N-representability conditions along a potential curve: starting from one C–N σ bond and one N–N σ bond of methylhydrazine with its C–N2 bond stretched to 1.65 Å

We compare three geometries.
A. Methylhydrazine (CH₆N₂, SMILES CNN, with its heavy atoms numbered from the left), with its C–N2 bond stretched from 1.45 to 1.65 Å. Bond lengths in Å: N2–N3 1.42.
B. Methylhydrazine, with its C–N2 bond stretched from 1.45 to 2.15 Å. Bond lengths in Å: N2–N3 1.42.
C. Methylhydrazine, with its C–N2 bond stretched from 1.45 to 3.00 Å. Bond lengths in Å: N2–N3 1.42.

We keep 4 electrons in 4 atom-centred combinations of RHF/cc-pVDZ orbitals, and freeze the other 22. They are 1 = sp(N2→N3), 2 = sp(N3→N2), 3 = sp(C→N2), 4 = sp(N2→C). At C, 4 = p(N2→C).

H = Σ h_pq E_pq + ½ Σ (pq|rs)(E_pq E_rs − δ_qr E_ps), where E_pq = a_p†a_q + b_p†b_q, and a and b annihilate up and down electrons. Our bounds are for this finite model, defined by these rounded integrals, with h_pq = h_qp, (pq|rs) = (qp|rs) = (rs|pq) and all others zero. Repulsion integrals under 3 were replaced by their mean field. All energies are in millihartree. H leaves out the nuclear repulsion and the frozen electrons' energy, which change with the geometry, so only the gaps can be compared between geometries. Each integral is given at A/B/C.
h11 = −2178/−2060/−1946, h22 = −1776/−1732/−1695, h33 = −1485/−1233/−996, h44 = −2155/−1889/−1678, h12 = −480/−478/−475, h13 = −29/−1/17, h14 = −173/−123/−59, h23 = −29/−1/16, h24 = −50/−22/2, h34 = −332/−126/−17
(11|11) = 917/915/912, (11|22) = 532/531/528, (11|33) = 351/279/208, (11|44) = 725/687/658, (22|22) = 902/902/901, (22|33) = 251/219/185, (22|44) = 394/392/395, (33|33) = 721/618/535, (33|44) = 456/336/230, (44|44) = 883/746/653
(12|12) = 16/16/16, (13|13) = 3/0/0, (14|14) = 67/60/54, (23|23) = 0/0/3, (24|24) = 3/3/3, (34|34) = 13/9/6
(11|12) = 15/16/17, (11|13) = 17/7/0, (11|14) = 23/12/0, (11|23) = 0/−4/−5, (11|24) = 5/4/4, (11|34) = −15/−21/−22, (22|12) = 14/14/14, (22|13) = 11/5/0, (22|14) = 21/10/0, (22|23) = −6/−9/−8, (22|24) = −17/−14/−8, (22|34) = −4/−11/−21, (33|13) = −11/−3/0, (33|14) = 12/10/5, (33|24) = 9/5/0, (33|34) = 14/0/−6, (44|12) = −11/−7/−5, (44|13) = 6/4/0, (44|14) = 23/20/7, (44|23) = 0/0/−3, (44|24) = 14/10/7, (44|34) = 6/−9/−14
(12|14) = 6/4/0, (13|14) = −4/−4/0, (14|23) = 0/3/3, (14|24) = −4/0/0, (14|34) = 4/3/0

We want one set of conditions that bounds the energy E of the lowest singlet well at all three geometries. Which are needed where? The variational 2-RDM (two-electron reduced density matrix) lower bound, or bootstrap, is a semidefinite program. Its unknowns are the one- and two-body moments (expectation values), and it minimizes ⟨H⟩ under conditions that the true state meets. The moments that it finds, the minimizer, need not be those of any state. They can be taken real, and averaged over spin rotations. We start with the sum rules ⟨N⟩ = 4, ⟨E_pq N⟩ = 4⟨E_pq⟩ and ⟨S²⟩ = 0, and with ⟨O†O⟩ ≥ 0 for every O that removes two electrons (the P condition), adds two (Q) or moves one (G). At each step we try further conditions, going on to larger ones, up to a limit, if none gains much. We shortlist them by their results, and from that list keep the cheapest that lowers the largest gap at least nine tenths as much as the best.

For orbital 1, say, α1 = a1†a1, β1 = b1†b1, α1′ = 1 − α1, n1 = E11, q1 = n1 − 1, S1 is its spin, and s1 projects on single occupation. Numbers are computed in floating point unless they are called proved. Proved bounds are rounded outwards. Unproved energies and gains can be off by 1 in their last digit, as we round them so that they add up. Working uses the printed numbers, an expectation value given without working uses the unrounded moments, and a 0 may be a small number rounded.

The upper bounds come from trial states. Their main configurations are given as the number of electrons in each orbital, with their weights rounded down.
At A, the lowest singlet eigenvector is at −6215.091, with 1111 36.2%, 1102 14.7%, 2011 12.2%, 0211 12.1%, 1120 8.1%, 0202 6.0%.
At B, the lowest singlet eigenvector is at −5453.922, with 1111 42.8%, 2011 14.4%, 0211 14.3%, 1102 10.1%, 1120 6.0%, 0202 4.3%.
At C, the lowest singlet eigenvector is at −4934.923, with 1111 52.8%, 0211 18.2%, 2011 16.9%, 1102 3.7%, 1120 2.8%, 0202 1.7%.

Step 1. P, Q and G leave gaps of 0.972, 1.307 and 1.842.

We look at A. We show a few of the moments, rounded, in units of 10⁻⁴. We mostly pick ones that differ a lot from the trial state's, or that a test below depends on.
moment | meaning | trial state | minimizer
S1·S2 | spin correlation of sp(N2→N3) and sp(N3→N2) | −4436 | −4456
S1·S3 | spin correlation of sp(N2→N3) and sp(C→N2) | −103 | −133
S1·S4 | spin correlation of sp(N2→N3) and sp(N2→C) | 86 | 118
S2·S3 | spin correlation of sp(N3→N2) and sp(C→N2) | 69 | 107
S3·S4 | spin correlation of sp(C→N2) and sp(N2→C) | −4549 | −4570
E41² | a pair from sp(N2→N3) to sp(N2→C) | −44 | −103
E21E41 | electrons from sp(N2→N3) to sp(N3→N2) and from sp(N2→N3) to sp(N2→C) | 358 | 320
Against the trial state, the minimizer changes the terms of H that move no electrons by −1.94. Among the others, it saves most on moving a pair from sp(N2→N3) to sp(N2→C) (−0.40).

To find the numbered tests, we scan thousands of simple inequalities at the minimizer, and pick a few that it breaks, favouring short ones with a large estimated gain. For contrast, we sometimes add one that it meets.

Erdahl's T2 condition is ⟨O†O + OO†⟩ ≥ 0 for any sum O of products of a creator followed by two annihilators. The three-body terms cancel.
(1) This tests the amplitude for moving an electron from sp(N2→N3) to sp(C→N2) with the T2 operators u = b2†a1a2, v = b4†a3a4 and w = b2†a2a3, writing (u,v) for ⟨u†v + vu†⟩.
(u,u) = ⟨α1α2β2′ + α1′α2′β2⟩ = ⟨½ s2 + ⅔ S1·S2⟩ = ½(5969) + ⅔(−4456) ≈ 13.8
(v,v) = ⟨α3α4β4′ + α3′α4′β4⟩ = ⟨½ s4 + ⅔ S3·S4⟩ = ½(6107) + ⅔(−4570) ≈ 6.8
(w,w) = ⟨α2β2′α3 + α2′β2α3′⟩ = ⟨½ s2 + ⅔ S2·S3⟩ = ½(5969) + ⅔(107) ≈ 3056
(u,v) = 0
(u,w) = ⟨−a3†a1α2 + a3†a1β2⟩ = ⟨⅙ E31 + ⅙ E31q2 + ⅓ E21E32⟩ = ⅙(−286) + ⅙(227) + ⅓(−538) ≈ −189
(v,w) = ⟨a2†b4†b2a4⟩ = ⟨−⅔ S2·S4⟩ = −⅔(−128) ≈ 85
For O = 12u − 10v + w, (O,O) = 144(13.8) + 100(6.8) + 3056 − 240(0) + 24(−189) − 20(85) ≈ −513, which is impossible. The trial state gives 431.

We look at B.
moment | meaning | trial state | minimizer
S1·S4 | spin correlation of sp(N2→N3) and sp(N2→C) | 111 | 198
S2·S3 | spin correlation of sp(N3→N2) and sp(C→N2) | 81 | 173
S3·S4 | spin correlation of sp(C→N2) and sp(N2→C) | −5366 | −5384
E41² | a pair from sp(N2→N3) to sp(N2→C) | 4 | −51
E31E41 | electrons from sp(N2→N3) to sp(C→N2) and from sp(N2→N3) to sp(N2→C) | −8 | 41
Against the trial state, the minimizer changes the terms of H that move no electrons by −2.68. Among the others, it saves most on moving a pair from sp(N2→N3) to sp(N2→C) (−0.33).

(2) This tests the amplitude for moving an electron from sp(N2→N3) to sp(C→N2) with the T2 operators u = b4†a3a4, v = b1†a1a3 and w = b4†a1a4.
(u,u) = ⟨α3α4β4′ + α3′α4′β4⟩ = ⟨½ s4 + ⅔ S3·S4⟩ = ½(7194) + ⅔(−5384) ≈ 7.7
(v,v) = ⟨α1β1′α3 + α1′β1α3′⟩ = ⟨½ s1 + ⅔ S1·S3⟩ = ½(5953) + ⅔(−223) ≈ 2828
(w,w) = ⟨α1α4β4′ + α1′α4′β4⟩ = ⟨½ s4 + ⅔ S1·S4⟩ = ½(7194) + ⅔(198) = 3729
(u,v) = ⟨a1†b4†b1a4⟩ = ⟨−⅔ S1·S4⟩ = −⅔(198) = −132
(u,w) = ⟨a3†a1α4 − a3†a1β4⟩ = ⟨−⅙ E31 − ⅙ E31q4 − ⅓ E41E34⟩ = −⅙(−311) − ⅙(−383) − ⅓(875) = −176
(v,w) = ⟨−a3†b4†b1a4⟩ = ⟨−⅙ E31 − ⅙ E31q4 − ⅓ E41E34⟩ = −⅙(−311) − ⅙(−383) − ⅓(875) = −176
For O = 20u + v + w, (O,O) = 400(7.7) + 2828 + 3729 + 40(−132) + 40(−176) + 2(−176) = −3035, which is impossible. The trial state gives 1414. Mixing in 3035/4449 ≈ 68% of the trial state would repair it, so alone it can close at most that much of the gap.

We look at C.
moment | meaning | trial state | minimizer
S1·S2 | spin correlation of sp(N2→N3) and sp(N3→N2) | −4445 | −4489
S1·S4 | spin correlation of sp(N2→N3) and p(N2→C) | 193 | 340
S2·S3 | spin correlation of sp(N3→N2) and sp(C→N2) | 168 | 316
E21² | a pair from sp(N2→N3) to sp(N3→N2) | 3960 | 3934
E31E42 | electrons from sp(N2→N3) to sp(C→N2) and from sp(N3→N2) to p(N2→C) | 81 | 44
Against the trial state, the minimizer changes the terms of H that move no electrons by −3.82. Among the others, it saves most on moving a pair from sp(N2→N3) to sp(N3→N2) (−0.04), then two electrons from sp(N2→N3) and sp(N3→N2) to sp(C→N2) and p(N2→C) (−0.02), then two electrons from sp(N2→N3) and sp(C→N2) to sp(N3→N2) and p(N2→C) (−0.02).

(3) This tests the amplitude for moving an electron from sp(N3→N2) to p(N2→C) with the T2 operators u = b3†a3a4, v = b1†a1a2 and w = b4†a2a4.
(u,u) = ⟨α3β3′α4 + α3′β3α4′⟩ = ⟨½ s3 + ⅔ S3·S4⟩ = ½(8870) + ⅔(−6609) = 29
(v,v) = ⟨α1β1′α2 + α1′β1α2′⟩ = ⟨½ s1 + ⅔ S1·S2⟩ = ½(6010) + ⅔(−4489) ≈ 12.3
(w,w) = ⟨α2α4β4′ + α2′α4′β4⟩ = ⟨½ s4 + ⅔ S2·S4⟩ = ½(8820) + ⅔(−346) ≈ 4179
(u,v) = 0
(u,w) = ⟨−a3†b4†b3a2⟩ = ⟨−⅙ E42 − ⅙ E42q3 − ⅓ E32E43⟩ = −⅙(−25) − ⅙(95) − ⅓(−1101) ≈ 355
(v,w) = ⟨a1†b4†b1a4⟩ = ⟨−⅔ S1·S4⟩ = −⅔(340) ≈ −227
For O = 9u − 8v − w, (O,O) = 81(29) + 64(12.3) + 4179 − 144(0) − 18(355) + 16(−227) ≈ −2707, which is impossible. The trial state gives 288.

(4) An odd number of electrons in sp(N2→N3), sp(N3→N2) and p(N2→C) leaves a net spin. With Y = q1 + q2 + q4 and T = S1 + S2 − S4, Y + 2Tz is odd, so its square is at least 1, and averaging over rotations gives 3Y² + 4T² ≥ 3.
⟨Y²⟩ = ⟨3 − s1 − s2 − s4 + 2 q1q2 + 2 q1q4 + 2 q2q4⟩ = 30000 − 6010 − 6026 − 8820 + 2(−3945) + 2(−204) + 2(142) = 1130
⟨T²⟩ = ⟨¾ s1 + ¾ s2 + ¾ s4 + 2 S1·S2 − 2 S1·S4 − 2 S2·S4⟩ = ¾(6010) + ¾(6026) + ¾(8820) + 2(−4489) − 2(340) − 2(−346) = 6676
⟨3Y² + 4T² − 3⟩ = 3(1130) + 4(6676) − 30000 = 94, so it holds. The trial state gives 321.

T1 is like T2, but for products of three annihilators. Braces limit O to some orbitals. Three sets in braces give the orbitals for each of O's three factors. Doublet or quartet limits O to that spin.
A condition's cost is its number of Lagrange multipliers: one for an equation or inequality, and r(r + 1)/2 for each spin block with r rows, which makes 424 for P, Q and G. Its gain is the rise in the bound when we add it and solve again.
To search for good orbitals for a type of condition, we estimate the gains of many choices at one geometry, solve with up to three of the most promising, and list the best at that geometry. Other candidates may just take the orbitals of a numbered test. In all we solve with 17 conditions, and list 10.
condition | cost | gain at A | gain at B | gain at C | largest gap
(2) alone | 1 | 0.003 | 0.191 | 0.806 | 1.116
T1 on {1,2} | 3 | 0.000 | 0.000 | 0.000 | 1.842
(3) with any coefficients | 6 | 0.000 | 0.074 | 0.888 | 1.233
(4) for every choice of orbitals | 12 | 0.000 | 0.000 | 0.000 | 1.842
quartet T2 on {3,4}†{2,4}{3,4} | 21 | 0.102 | 0.293 | 0.956 | 1.014
(1) for every choice of orbitals | 24 | 0.043 | 0.053 | 0.647 | 1.254
(2) for every choice of orbitals | 24 | 0.003 | 0.191 | 0.806 | 1.116
(3) for every choice of orbitals | 24 | 0.008 | 0.106 | 0.861 | 1.201
quartet T2 on {1,3,4}†{2,4}{3,4} | 45 | 0.402 | 0.579 | 1.133 | 0.728
doublet T1 on {1,3}{2,3}{3,4} | 66 | 0.508 | 0.750 | 1.360 | 0.557
We keep doublet T1 on {1,3}{2,3}{3,4}, and the gaps become 0.464, 0.557 and 0.482.

Step 2. The largest gap is at B.
moment | meaning | trial state | minimizer
S1·S3 | spin correlation of sp(N2→N3) and sp(C→N2) | −141 | −154
S2·S3 | spin correlation of sp(N3→N2) and sp(C→N2) | 81 | 96
S2·S4 | spin correlation of sp(N3→N2) and sp(N2→C) | −129 | −143
E41² | a pair from sp(N2→N3) to sp(N2→C) | 4 | −23
E21E43 | electrons from sp(N2→N3) to sp(N3→N2) and from sp(C→N2) to sp(N2→C) | 9187 | 9299

We can ask that a few orbitals have a positive reduced density matrix, with only the electron numbers and spins that the other orbitals can complete. Its higher moments are new unknowns, shared with any other condition on those orbitals.
We solve with 17 conditions, and list 7.
condition | cost | gain at A | gain at B | gain at C | largest gap
T1 on {1,2} | 3 | 0.000 | 0.000 | 0.000 | 0.557
quartet T2 on {1,3}†{1,4}{3,4} | 21 | 0.019 | 0.060 | 0.016 | 0.497
T1 on {1,2,3} | 37 | 0.040 | 0.069 | 0.018 | 0.488
quartet T2 on {1,3,4} | 45 | 0.077 | 0.095 | 0.017 | 0.465
quartet T2 on {2,3,4} | 45 | 0.067 | 0.059 | 0.044 | 0.498
density matrix of {2,3,4} | 78 | 0.268 | 0.367 | 0.389 | 0.196
quartet T2 on {2,3,4}†{1,3,4}{2,3,4} | 171 | 0.364 | 0.415 | 0.385 | 0.142
We keep quartet T2 on {2,3,4}†{1,3,4}{2,3,4}, and the gaps become 0.100, 0.142 and 0.097.

T2′ extends T2 by letting each of its two squares add its own single annihilators, on any of the same orbitals, to O.
The non-parallelity error, the largest gap less the smallest, has gone from 0.870 to 0.045. For comparison, P, Q and G would leave 0.060, 0.069 and 0.044 with all of T1 at a cost of 220, or 0.000, 0.000 and 0.002 with all of T2′ at a cost of 2928.

For the conditions that we kept, the Lagrange multipliers write H as a constant plus terms with nonnegative expectation values (a sum-of-squares certificate, too long to print). Rounding them and the trial states, checking in exact arithmetic and rounding the result outwards proves −6215.192 ≤ E(A) ≤ −6215.091, −5454.064 ≤ E(B) ≤ −5453.921 and −4935.020 ≤ E(C) ≤ −4934.922.
Evaluating the certificate in the trial state shows where the remaining gap at B is, rounded so as to add up: 0.014 in P, 0.019 in Q, 0.106 in G and 0.003 in quartet T2 on {2,3,4}†{1,3,4}{2,3,4}. The other condition has under 0.001.